Slicing a valley into transverse oscillators

(a) A particle in two dimensions has H = −∇² + V with V = 2x⁴ + 4x² + 16(y − x²)² (ħ²/2m = 1). E₀ is its lowest energy. Bound E₀ from below by solving for y at fixed x, and from above by a trial state.
(b) As in (a), with V = 3x⁴ + 4x² + 16(y − x²)².

Bounds are rounded outwards (lower ones down, upper ones up). Gaps and percentages come from the rounded numbers as printed.

(a) At fixed x the y oscillator has energy at least 4. So E₀ is at least the lowest level of a particle on the line, for which now V = 2x⁴ + 4x² + 4. Its ground state is even, so work on x > 0. For real W(x), integrating ‖ψ′ + Wψ‖² by parts gives H = A†A + U, with A = d/dx + W and U = V + W′ − W² (W(0) = 0 leaves no boundary term). As A†A ≥ 0, E₀ ≥ inf U, and a number lies under U if the difference can be written with no negative term.

With W = ax, U = 2x⁴ + (4 − a²)x² + a + 4, and inf U is largest near a = 2.21. For W = 7x/3,
  W′ = 7/3 and W² = 49x²/9
  U = 2x⁴ − 13x²/9 + 19/3
  U − 581/96 = 2x⁴ − 13x²/9 + 9/32 = 2(x² − 3/8)² + x²/18 ≥ 0
so E₀ ≥ 581/96 > 6.05.

With W = bx² + ax, U = (2 − b²)x⁴ − 2abx³ + (4 − a²)x² + 2bx + a + 4, and inf U is largest near a = 2.21 and b = 0.272. For W = x²/4 + 9x/4,
  W′ = x/2 + 9/4 and W² = x⁴/16 + 9x³/8 + 81x²/16
  U = 31x⁴/16 − 9x³/8 − 17x²/16 + x/2 + 25/4
  U − 73/12 = 31x⁴/16 − 9x³/8 − 17x²/16 + x/2 + 1/6 = (x − 3/4)²(31x²/16 + 136x/81 + 8/27) + 265x³/2592 + 161x²/2304 ≥ 0
so E₀ ≥ 73/12 > 6.08.

Upper bound, in the plane. Under ψ², let x and y − κx² be independent Gaussians with variances α and β, and means 0. The Gaussian has ⟨H⟩ = 1/(4α) + 1/(4β) + ακ²/β + 6α² + 4α + 16β + 48α²(1 − κ)², and α = 5/32, β = 1/8 and κ = 1/2 give E₀ ≤ 8/5 + 2 + 5/16 + 395/512 + 2 + 75/256 = 17861/2560 < 6.98.

So 6.08 ≤ E₀ ≤ 6.98, a gap of 13% of the zero-point energy. Numerically (uncertified) E₀ ≈ 6.819. On the same scale the lower bounds 6.05 and 6.08 miss it by 11% and 11%, and the upper by 2.4%. The problem on the line has its level near 6.284, so slicing causes 72% of the best lower bound's miss.

(b) At fixed x the y oscillator has energy at least 4. So E₀ is at least the lowest level of a particle on the line, for which now V = 3x⁴ + 4x² + 4.

With W = ax, U = 3x⁴ + (4 − a²)x² + a + 4, and inf U is largest near a = 2.30. For W = 5x/2,
  W′ = 5/2 and W² = 25x²/4
  U = 3x⁴ − 9x²/4 + 13/2
  U − 389/64 = 3x⁴ − 9x²/4 + 27/64 = 3(x² − 3/8)² ≥ 0
so E₀ ≥ 389/64 > 6.07.

With W = bx² + ax, U = (3 − b²)x⁴ − 2abx³ + (4 − a²)x² + 2bx + a + 4, and inf U is largest near a = 2.29 and b = 0.374. For W = x²/3 + 7x/3,
  W′ = 2x/3 + 7/3 and W² = x⁴/9 + 14x³/9 + 49x²/9
  U = 26x⁴/9 − 14x³/9 − 13x²/9 + 2x/3 + 19/3
  U − 31/5 = 26x⁴/9 − 14x³/9 − 13x²/9 + 2x/3 + 2/15 = (x − 2/3)²(26x²/9 + 62x/27 + 3/10) + x²/30 + 56x/1215 ≥ 0
so E₀ ≥ 31/5 = 6.2.

Upper bound, in the plane. The Gaussian has ⟨H⟩ = 1/(4α) + 1/(4β) + ακ²/β + 9α² + 4α + 16β + 48α²(1 − κ)², and α = 5/32, β = 1/8 and κ = 1/2 give E₀ ≤ 8/5 + 2 + 5/16 + 865/1024 + 2 + 75/256 = 36097/5120 < 7.06.

So 6.20 ≤ E₀ ≤ 7.06, a gap of 12% of the zero-point energy. Numerically (uncertified) E₀ ≈ 6.885. On the same scale the lower bounds 6.07 and 6.20 miss it by 12% and 9.9%, and the upper by 2.5%. The problem on the line has its level near 6.390, so slicing causes 72% of the best lower bound's miss.